Freezing one spin at a time: a lower bound for a 16-site piece of the square lattice in the attractive Hubbard model

The sites, with one orbital each, lie on a square grid:

 1   2
 3   4   5   6
     7       8   9
    10  11  12  13
        14  15  16

The 20 nearest-neighbour bonds are 1–2, 3–4–5–6, 8–9, 10–11–12–13, 14–15–16, 1–3, 2–4, 4–7, 6–8, 7–10, 8–12, 9–13, 11–14, 12–15 and 13–16. The Hamiltonian is H = −t Σ hᵢⱼ + U Σ nᵢ↑nᵢ↓, where hᵢⱼ = Σσ (c†ᵢσ cⱼσ + h.c.) hops along a bond. Here t = 1 and U = −2, so energies are in units of t.

We bound E₀, the lowest energy of this finite lattice model with 14 electrons, from below using only 16×16 matrices.

Bounds are rounded outwards (lower ones down, upper ones up), unless marked “about”. Gaps and percentages come from the printed numbers.

The one-electron levels are ±2.7680, ±2.3531, ±1.7321, ±1.4142, ±1, ±0.8953 and 0 (four times), so 14 free electrons leave an open shell, with two in the four orbitals at 0. Minimizing the one-body part and the interaction separately gives about −34.33. From above, the best determinant found gives −27.271 and a matrix-product state of bond dimension 200 gives E₀ ≤ −28.053, a correlation energy of 0.782.

Every multiplet has a state with seven electrons of each spin. Write H = H↑ + H↓, where H↑ has the up spins' one-body terms and half of the interaction. The down electrons don't move in H↑ (a Falicov–Kimball model), so its minimum is found by freezing them on seven sites, lowering those by 1, and filling the lowest seven levels. H↓ has the same minimum. There are 11,440 patterns, in 4,326 symmetry classes, and all were bounded in interval arithmetic in 0.3 s. These are the lowest eight and the highest two. A bond is cut if just one of its ends holds a frozen electron.

frozen on | equivalent patterns | bonds cut | moving electrons there | energy ≥
{1, 5, 7, 8, 11, 13, 15} | 1 | 18 | 4.86 | −14.5631
{4, 5, 7, 8, 11, 13, 15} | 1 | 16 | 4.72 | −14.4896
{2, 5, 7, 8, 11, 13, 15} | 2 | 18 | 4.81 | −14.4551
{5, 6, 7, 8, 11, 13, 15} | 2 | 14 | 4.63 | −14.4506
{5, 7, 8, 11, 13, 15, 16} | 1 | 14 | 4.60 | −14.4350
{1, 4, 5, 8, 11, 13, 15} | 2 | 18 | 4.78 | −14.4284
{1, 4, 6, 9, 10, 14, 16} | 1 | 16 | 4.74 | −14.3953
{1, 6, 7, 8, 11, 13, 15} | 2 | 16 | 4.69 | −14.3911
{1, 2, 3, 8, 9, 12, 14} | 2 | 9 | not unique | −13.6736
{1, 2, 3, 9, 12, 13, 14} | 2 | 9 | not unique | −13.6634

With {1, 5, 7, 8, 11, 13, 15} frozen, the filled levels are −3.310, −2.735, −2.303, −2, −1.618, −1.597 and −1, and the next is −0.201. No pattern cuts more than its 18 bonds. Before rounding, the filled levels add up to the table's first energy, so E₀ ≥ 2×(−14.5631) = −29.1262. That closes 83% of the distance from −34.33 to the upper bound and leaves 137% of the correlation energy.

Nothing yet makes the frozen and the moving electrons share one density, as the two spins do at Sᶻ = 0 in any multiplet. Adding Σ wᵢ(nᵢ↑ − nᵢ↓) to H↑ and subtracting it from H↓ leaves H unchanged, and keeps the halves mirror images. A moving electron now pays wᵢ and a frozen one −wᵢ. The table gives mean densities per spin and site for the pattern above, each rounded on its own, and tuned values of w, with w₁ = 0.

equivalent sites | frozen | moving | trial state | w
1 | 1 | 0.59 | 0.51 | 0
2, 3 | 0 | 0.19 | 0.24 | 0.15
4 | 0 | 0.32 | 0.47 | 0.1
5, 7 | 1 | 0.71 | 0.52 | 0
6, 10 | 0 | 0.27 | 0.45 | 0.04
8, 11 | 1 | 0.71 | 0.53 | 0.07
9, 14 | 0 | 0.22 | 0.34 | 0.17
12 | 0 | 0.23 | 0.34 | 0.16
13, 15 | 1 | 0.72 | 0.54 | 0.08
16 | 0 | 0.25 | 0.43 | 0.04

lowest patterns now | bonds cut | filled levels' sum ≥ | Σw over the pattern | energy ≥
{2, 5, 7, 8, 11, 13, 15} | 18 | −13.9758 | 0.45 | −14.4258
{1, 4, 6, 9, 10, 14, 16} | 16 | −13.8649 | 0.56 | −14.4249
{1, 4, 6, 9, 10, 12, 16} | 18 | −13.8732 | 0.55 | −14.4232
{1, 5, 7, 8, 11, 13, 15} | 18 | −14.1225 | 0.3 | −14.4225
{4, 5, 7, 8, 11, 13, 15} | 16 | −14.0177 | 0.4 | −14.4177
{5, 7, 8, 9, 11, 13, 15} | 14 | −13.9092 | 0.47 | −14.3792

So E₀ ≥ 2×(−14.4258) = −28.8516, and the gap shrinks by 26%, to 102% of the correlation energy. For other U and electron numbers N the same steps give:

U | N | a lowest pattern at w = 0 | bonds cut | E₀ ≥ | with tuned w | E₀ ≤ (determinant)
−4 | 14 | {1, 5, 7, 8, 11, 13, 15} | 18 | −39.582 | −39.282 | −36.226
0.5 | 14 | {2, 3, 6, 9, 12, 14, 16} | 16 | −19.249 | −19.103 | −18.893
2 | 14 | {2, 3, 6, 9, 12, 14, 16} | 16 | −16.607 | −16.128 | −14.707
4 | 14 | {2, 3, 6, 9, 12, 14, 16} | 16 | −14.122 | −13.478 | −10.411
8 | 14 | {2, 3, 5, 6, 7, 10, 16} | 10 | −11.499 | −10.822 | −6.941
16 | 14 | {2, 3, 5, 6, 7, 10, 16} | 10 | −9.835 | −9.110 | −5.554
−2 | 8 | {4, 8, 11, 16} | 12 | −19.932 | −19.566 | −18.700
−2 | 10 | {4, 6, 10, 13, 15} | 14 | −23.313 | −23.045 | −21.894
−2 | 12 | {1, 4, 8, 11, 13, 15} | 18 | −26.541 | −26.226 | −24.997
−2 | 16 | {2, 3, 5, 7, 8, 11, 13, 15} | 20 | −31.330 | −31.330 | −29.384
−2 | 18 | {2, 3, 4, 6, 9, 10, 12, 14, 16} | 18 | −33.127 | −32.852 | −31.271
−2 | 20 | {2, 3, 5, 6, 7, 9, 10, 12, 14, 16} | 18 | −34.541 | −34.226 | −32.997